Energy bounds for the spin-1 Heisenberg chain with bronze-mean bonds

An infinite chain has spins Sₙ of length 1 (ħ = 1). A bond of type A adds Sₙ·Sₙ₊₁ to H, and one of type B adds 0.5 Sₙ·Sₙ₊₁. The letters are those of the infinite word that A → AAAB, B → A generates. Bound the ground-state energy per site, e.

Bounds are rounded outwards (lower ones down, upper ones up). Gaps come from the printed bounds.

The word begins AAABAAABAAABAAAABAAABAAA. The letter counts transform by [[3, 1], [1, 0]], with leading eigenvalue (3 + √13)/2, so A and B have frequencies (1 + √13)/6 and (5 − √13)/6. Counting longer words in the substituted ones gives theirs likewise. Share each term equally among the windows of three spins that hold it. H is the sum of the windows' operators, so e is at least the mean of their lowest levels.

bonds | frequency | operator | lowest level
AA | (−2 + √13)/3 | 0.5 S₁·S₂ + 0.5 S₂·S₃ | −1.5
AB | (5 − √13)/6 | 0.5 S₁·S₂ + 0.25 S₂·S₃ | −(2 + √7)/4 ≈ −1.1614
BA | (5 − √13)/6 | 0.25 S₁·S₂ + 0.5 S₂·S₃ | −(2 + √7)/4 ≈ −1.1614

So e ≥ −1.3427.

On four spins equal shares give −1.3799. Shares may depend on the word, if they still add up along the chain. These optimized and rounded ones do better:

bonds | frequency | operator | lowest level
AAA | (−3 + √13)/2 | 0.3 S₁·S₂ + 0.4 S₂·S₃ + 0.3 S₃·S₄ | −1.51698
AAB | (5 − √13)/6 | 0.3 S₁·S₂ + 0.5 S₂·S₃ + 0.1 S₃·S₄ | −1.35466
ABA | (5 − √13)/6 | 0.2 S₁·S₂ + 0.3 S₂·S₃ + 0.2 S₃·S₄ | −1.05601
BAA | (5 − √13)/6 | 0.1 S₁·S₂ + 0.5 S₂·S₃ + 0.3 S₃·S₄ | −1.35466

So e ≥ −1.3344.

On five spins equal shares give −1.3035. These optimized and rounded ones do better:

bonds | frequency | operator | lowest level
AAAA | (−7 + 2√13)/3 | 0.25 S₁·S₂ + 0.25 S₂·S₃ + 0.25 S₃·S₄ + 0.25 S₄·S₅ | −1.4576
AAAB | (5 − √13)/6 | 0.25 S₁·S₂ + 0.45 S₂·S₃ + 0.6 S₃·S₄ + 0.2 S₄·S₅ | −2.1682
AABA | (5 − √13)/6 | 0.05 S₁·S₂ + 0.1 S₂·S₃ + 0.05 S₃·S₄ + 0.05 S₄·S₅ | −0.3654
ABAA | (5 − √13)/6 | 0.05 S₁·S₂ + 0.05 S₂·S₃ + 0.1 S₃·S₄ + 0.05 S₄·S₅ | −0.3654
BAAA | (5 − √13)/6 | 0.2 S₁·S₂ + 0.6 S₂·S₃ + 0.45 S₃·S₄ + 0.25 S₄·S₅ | −2.1682

So e ≥ −1.2803.

From above, cut the chain into blocks in symmetrized ground states, so that cut bonds average to zero. For example, open blocks have ground energies −2.000 for A, −1.000 for B, −4.646 for AAA, −3.792 for AAB and −4.175 for ABA. Optimized cuts give e ≤ −0.929 for blocks of up to 2 spins, −1.104 for 4, −1.163 for 6, −1.180 for 8 and −1.197 for 10. With up to six, the main blocks are AAA (65% of the spins) and AAAA (35%). After 6 substitutions A and B become blocks of 1549 and 469 spins that tile the chain with the frequencies of A and B. On them, matrix-product states of bond dimension 16 have energies of at most −1931.24 and −584.61, so the mean energy over the mean length gives e ≤ −1.246.

In the optimized lower bounds below, each window may pass to the next any operator on their common spins, which can beat the shares printed above. A gap is the distance to −1.246, as a fraction of |e| ≈ 1.246.

spins | words | equal shares | gap | optimized | gap | time
3 | 3 | −1.3427 | 7.8% | −1.3427 | 7.8% | 0.2 s
4 | 4 | −1.3799 | 11% | −1.334 | 7.1% | 0.4 s
5 | 5 | −1.3035 | 4.6% | −1.279 | 2.6% | 1 s
6 | 6 | −1.317 | 5.7% | −1.277 | 2.5% | 4 s

Hence −1.277 ≤ e ≤ −1.246. The lower bound comes from the optimized windows of six spins in this table, by a separate certificate that is not printed.